Local energies for the Bose–Hubbard model on a graph of six sites and nine bonds

The bonds ⟨ij⟩ are 1–2, 1–3, 2–3, 2–4, 2–5, 2–6, 3–4, 3–5, 3–6. N bosons have H = −Σ t(bᵢ†bⱼ + bⱼ†bᵢ) + Σ U nᵢ(nᵢ − 1)/2. Enclose the lowest eigenvalue E₀ for
  (a) N = 3; t = 1; U = −2
  (b) N = 3; t = 1; U = 4
  (c) N = 3; t = 2; U = 1 on sites 2, 3 and 20 elsewhere

Bounds are rounded outwards (lower ones down, upper ones up). Percentages come from the rounded numbers as printed.

(a) Use the symmetric wavefunction ψ of the N positions, labelled by the sites' occupations. A hop from a site with n bosons then carries a factor n. No off-diagonal element is positive, so by Perron–Frobenius some ground state is nonnegative and has every symmetry. Up to the site permutations (1 4 5 6), (1 4) and (2 3), the amplitudes (with their weights) are ψ₁ on 300000 (4), ψ₂ on 210000 (24), ψ₃ on 200100 (36), ψ₄ on 120000 (24), ψ₅ on 111000 (24), ψ₆ on 110100 (72), ψ₇ on 100110 (24), ψ₈ on 030000 (2), ψ₉ on 021000 (6). The weight w counts the configurations that share an amplitude, times N!/Π nᵢ!. H is symmetric for the squared norm Σ wψ², and ⟨H⟩ = Σ wψ(Hψ)/Σ wψ². On the amplitudes, H acts as
  (Hψ)₁ = −6ψ₁ − 6ψ₂
  (Hψ)₂ = −ψ₁ − 3ψ₂ − 3ψ₃ − 2ψ₄ − 2ψ₅
  (Hψ)₃ = −2ψ₂ − 2ψ₃ − 4ψ₆
  (Hψ)₄ = −2ψ₂ − 2ψ₄ − 2ψ₅ − 6ψ₆ − ψ₈ − ψ₉
  (Hψ)₅ = −2ψ₂ − 2ψ₄ − 6ψ₆ − 2ψ₉
  (Hψ)₆ = −2ψ₃ − 2ψ₄ − 2ψ₅ − ψ₆ − 2ψ₇
  (Hψ)₇ = −6ψ₆
  (Hψ)₈ = −12ψ₄ − 6ψ₈ − 3ψ₉
  (Hψ)₉ = −4ψ₄ − 8ψ₅ − ψ₈ − 4ψ₉
The row sums are −12, −11, −8, −14, −12, −9, −6, −21, −17, so E₀ ≥ −21 (Gershgorin).

For any positive ψ, the lowest level is a weighted average of the entry-by-entry ratios Hψ/ψ, as the overlap of ψ with that nonnegative ground state shows. So the least ratio is a lower bound (Barta), while ⟨H⟩ is an upper bound. ψ = (2, 2, 1, 2, 2, 1, 1, 5, 4) gives Hψ = (−24, −19, −10, −27, −22, −13, −6, −66, −45), with ratios −12, −9.5, −10, −13.5, −11, −13, −6, −13.2, −11.25. The least gives E₀ ≥ −27/2 = −13.5, and ⟨H⟩ = (−192 − 912 − 360 − 1296 − 1056 − 936 − 144 − 660 − 1080)/(16 + 96 + 36 + 96 + 96 + 72 + 24 + 50 + 96) = −1106/97 ≤ −11.4020.

ψ = (4, 4, 2, 7, 6, 3, 2, 19, 12) gives Hψ = (−48, −48, −24, −83, −64, −37, −18, −234, −143), with ratios of about −12, −12, −12, −11.86, −10.67, −12.33, −9, −12.32, −11.92. The least gives E₀ ≥ −37/3 ≥ −12.3334, and ⟨H⟩ = (−768 − 4608 − 1728 − 13944 − 9216 − 7992 − 864 − 8892 − 10296)/(64 + 384 + 144 + 1176 + 864 + 648 + 96 + 722 + 864) = −9718/827 ≤ −11.7509.

Hence −12.3334 ≤ E₀ ≤ −11.7509, a gap of 10% of the trial energy's depth below the best unsymmetrized configuration (at −6). Numerically (uncertified) E₀ ≈ −11.7903, so the lower bound has 93% of the slack.

(b) Now
  (Hψ)₁ = 12ψ₁ − 6ψ₂
  (Hψ)₂ = −ψ₁ + 3ψ₂ − 3ψ₃ − 2ψ₄ − 2ψ₅
  (Hψ)₃ = −2ψ₂ + 4ψ₃ − 4ψ₆
  (Hψ)₄ = −2ψ₂ + 4ψ₄ − 2ψ₅ − 6ψ₆ − ψ₈ − ψ₉
  (Hψ)₅ = −2ψ₂ − 2ψ₄ − 6ψ₆ − 2ψ₉
  (Hψ)₆ = −2ψ₃ − 2ψ₄ − 2ψ₅ − ψ₆ − 2ψ₇
  (Hψ)₇ = −6ψ₆
  (Hψ)₈ = −12ψ₄ + 12ψ₈ − 3ψ₉
  (Hψ)₉ = −4ψ₄ − 8ψ₅ − ψ₈ + 2ψ₉
The row sums are 6, −5, −2, −8, −12, −9, −6, −3, −11, so E₀ ≥ −12.

ψ = (1, 2, 2, 3, 5, 3, 2, 3, 5) gives Hψ = (0, −17, −8, −28, −38, −27, −18, −15, −45), with ratios of about 0, −8.5, −4, −9.33, −7.6, −9, −9, −5, −9. The least gives E₀ ≥ −28/3 ≥ −9.3334, and ⟨H⟩ = (−816 − 576 − 2016 − 4560 − 5832 − 864 − 90 − 1350)/(4 + 96 + 144 + 216 + 600 + 648 + 96 + 18 + 150) = −4026/493 ≤ −8.1663.

ψ = (3, 7, 5, 13, 18, 12, 9, 11, 20) gives Hψ = (−6, −59, −42, −101, −152, −102, −72, −84, −167), with ratios of about −2, −8.43, −8.4, −7.77, −8.44, −8.5, −8, −7.64, −8.35. The least gives E₀ ≥ −17/2 = −8.5, and ⟨H⟩ = (−72 − 9912 − 7560 − 31512 − 65664 − 88128 − 15552 − 1848 − 20040)/(36 + 1176 + 900 + 4056 + 7776 + 10368 + 1944 + 242 + 2400) ≤ −8.3150.

Hence −8.5 ≤ E₀ ≤ −8.3150, a gap of 2.2% of the trial energy's depth below the best unsymmetrized configuration (at 0). Numerically E₀ ≈ −8.3229, so the lower bound has 96% of the slack.

(c) Now
  (Hψ)₁ = 60ψ₁ − 12ψ₂
  (Hψ)₂ = −2ψ₁ + 18ψ₂ − 6ψ₃ − 4ψ₄ − 4ψ₅
  (Hψ)₃ = −4ψ₂ + 20ψ₃ − 8ψ₆
  (Hψ)₄ = −4ψ₂ + ψ₄ − 4ψ₅ − 12ψ₆ − 2ψ₈ − 2ψ₉
  (Hψ)₅ = −4ψ₂ − 4ψ₄ − 12ψ₆ − 4ψ₉
  (Hψ)₆ = −4ψ₃ − 4ψ₄ − 4ψ₅ − 2ψ₆ − 4ψ₇
  (Hψ)₇ = −12ψ₆
  (Hψ)₈ = −24ψ₄ + 3ψ₈ − 6ψ₉
  (Hψ)₉ = −8ψ₄ − 16ψ₅ − 2ψ₈ − 3ψ₉
The row sums are 48, 2, 8, −23, −24, −18, −12, −27, −29, so E₀ ≥ −29.

ψ = (1, 1, 1, 3, 3, 2, 2, 5, 5) gives Hψ = (48, −14, 0, −57, −60, −40, −24, −87, −97), with ratios 48, −14, 0, −19, −20, −20, −12, −17.4, −19.4. The least gives E₀ ≥ −20, and ⟨H⟩ = (192 − 336 − 4104 − 4320 − 5760 − 1152 − 870 − 2910)/(4 + 24 + 36 + 216 + 216 + 288 + 96 + 50 + 150) = −107/6 ≤ −17.8333.

ψ = (1, 3, 2, 11, 12, 7, 5, 18, 20) gives Hψ = (24, −52, −28, −209, −220, −134, −84, −330, −376), with ratios of about 24, −17.33, −14, −19, −18.33, −19.14, −16.8, −18.33, −18.8. The least gives E₀ ≥ −134/7 ≥ −19.1429, and ⟨H⟩ = (96 − 3744 − 2016 − 55176 − 63360 − 67536 − 10080 − 11880 − 45120)/(4 + 216 + 144 + 2904 + 3456 + 3528 + 600 + 648 + 2400) ≤ −18.6198.

Hence −19.1429 ≤ E₀ ≤ −18.6198, a gap of 2.8% of the trial energy's depth below the best unsymmetrized configuration (at 0). Numerically E₀ ≈ −18.6446, so the lower bound has 95% of the slack.